Density-matrix conditions for [12]annulene in the Hubbard model

The molecule is C₁₂H₁₂, with the SMILES C1=CC=CC=CC=CC=CC=C1. Its 12 carbons, numbered in that order, have one π orbital each, and the 12 bonds are 1–2–…–12 and 1–12. The Hamiltonian is H = −t Σ hᵢⱼ + U Σ nᵢ↑nᵢ↓, where hᵢⱼ = Σσ (c†ᵢσ cⱼσ + h.c.) hops along a bond. Here t = 1 and U = 2, so energies are in units of t.

We bound E₀, the lowest energy of this finite lattice model with 12 π electrons and any spin, by minimizing ⟨H⟩ under conditions that every two-electron density matrix obeys. The dual solutions are verified in interval arithmetic.

Bounds are rounded outwards (lower ones down, upper ones up, after a tiny safety margin that can shift even round values). Gaps, gains and their percentages come from the printed numbers.

The Hückel levels are ±2, ±1.732 (twice), ±1 (twice) and 0 (twice), so 12 free electrons leave an open shell, with two in the two orbitals at 0. The best determinant found, which breaks spin symmetry with |n↑ − n↓| up to 0.40, gives E₀ ≤ −9.337 and a Lanczos vector of spin 0 over 853,776 determinants gives E₀ ≤ −10.041, a correlation energy of 0.704.

Averaged over spin rotations and the 24 permutations of the atoms that preserve H, the one- and two-electron density matrices have 287 distinct entries, which fix ⟨H⟩ and are tied by ⟨Σnᵢ⟩ = 12 and ⟨c†c(Σnᵢ − 12)⟩ = 0. Condition D asks for ⟨A†A⟩ ≥ 0 for every combination A of products cc, which gives blocks of 78 singlet and 66 triplet pairs. Alone, it lets all 66 electron pairs take the ground state of two electrons with the one-body terms divided by 11. That energy is at least −0.3520 for a singlet and −0.3393 for a triplet, so E₀ ≥ 66×(−0.3520) = −23.2320. This puts 9.90 electrons in one orbital.

Q does the same for c†c†, and G for c†c less a constant, with 144 charge and 144 spin operators. T1 and T2 ask for ⟨A†A + AA†⟩ ≥ 0 with A made of ccc or of c†cc, in which three-electron terms cancel. Here their terms lie on at most two atoms or on one of the 12 connected triples. Symmetry splits the blocks further.

conditions | largest block | seconds | E₀ ≥ | gap/correlation energy
DQ | 24 | 0.8 | −11.961 | 273%
DG | 36 | 3.3 | −10.345 | 43%
DQG | 36 | 4.0 | −10.295 | 36%
DQG + T1 | 39 | 4.3 | −10.260 | 31%
DQG + T2 terms within a bond | 36 | 3.5 | −10.295 | 36%
DQG + T2 terms on any two atoms | 102 | 6.5 | −10.250 | 30%
DQG + T1 + T2 | 120 | 8.5 | −10.166 | 18%

The optima found violate the missing conditions by these lowest eigenvalues, for A with a unit vector of coefficients over distinct products of spin orbitals.

optimum | Q (singlet, triplet) | G (charge, spin) | T1 (spin ½, 3/2) | T2 (spin ½, 3/2)
D | −4.4, −4.4 | −15, −49 | −2.3, −1.3 | −13, −11
DQ | imposed | −0.57, −0.34 | −0.052, ≥ 0 | −0.49, −0.35
DG | −0.036, −0.015 | imposed | −0.015, ≥ 0 | −0.018, −0.0092
DQG | imposed | imposed | −0.0069, ≥ 0 | −0.012, −0.0095
DQG + T1 | imposed | imposed | imposed | −0.0097, −0.012

A most violated T2 operator at the DQG optimum has 42%, 55% and 3% of its weight on one, two and three atoms. Of the 0.129 that T1 and T2 gain together, T1 alone brings 27% and T2 within bonds 0%. Taking one block out of DQG lowers its unrounded bound by 0.248 for G's spin block, 0.080 for G's charge block, 0.035 for D's singlets, 0.035 for Q's singlets, 0.002 for D's triplets and 0.002 for Q's triplets. Some of the uncertified optimal moments compare with the symmetry-averaged trial state's as follows.

moment | DQ | DQG | all five | trial state
⟨n₁↑n₁↓⟩ | 0.078 | 0.149 | 0.160 | 0.165
⟨h₁₂⟩ | 1.152 | 1.156 | 1.167 | 1.166
⟨S₁·S₂⟩ | −0.555 | −0.266 | −0.249 | −0.249
natural occupation 5 | 1.926 | 1.900 | 1.927 | 1.910
natural occupation 6 | 1.000 | 1.000 | 1.000 | 1.000
natural occupation 7 | 1.000 | 1.000 | 1.000 | 1.000
natural occupation 8 | 0.074 | 0.100 | 0.073 | 0.090

As U varies, the first three rungs give these lower bounds.

U | best determinant | trial spin | E₀ ≤ | DQ | DG | DQG | last gap/correlation energy
−4 | −29.629 | 0 | −30.920 | −264.001 | −31.598 | −31.494 | 44%
1 | −12.047 | 0 | −12.249 | −13.066 | −12.349 | −12.331 | 41%
2 | −9.337 | 0 | −10.041 | −11.961 | −10.345 | −10.295 | 36%
4 | −5.629 | 0 | −6.920 | −10.478 | −7.587 | −7.494 | 44%
8 | −2.953 | 0 | −3.962 | −8.675 | −4.754 | −4.674 | 71%
16 | −1.494 | 0 | −2.065 | −6.702 | −2.651 | −2.607 | 95%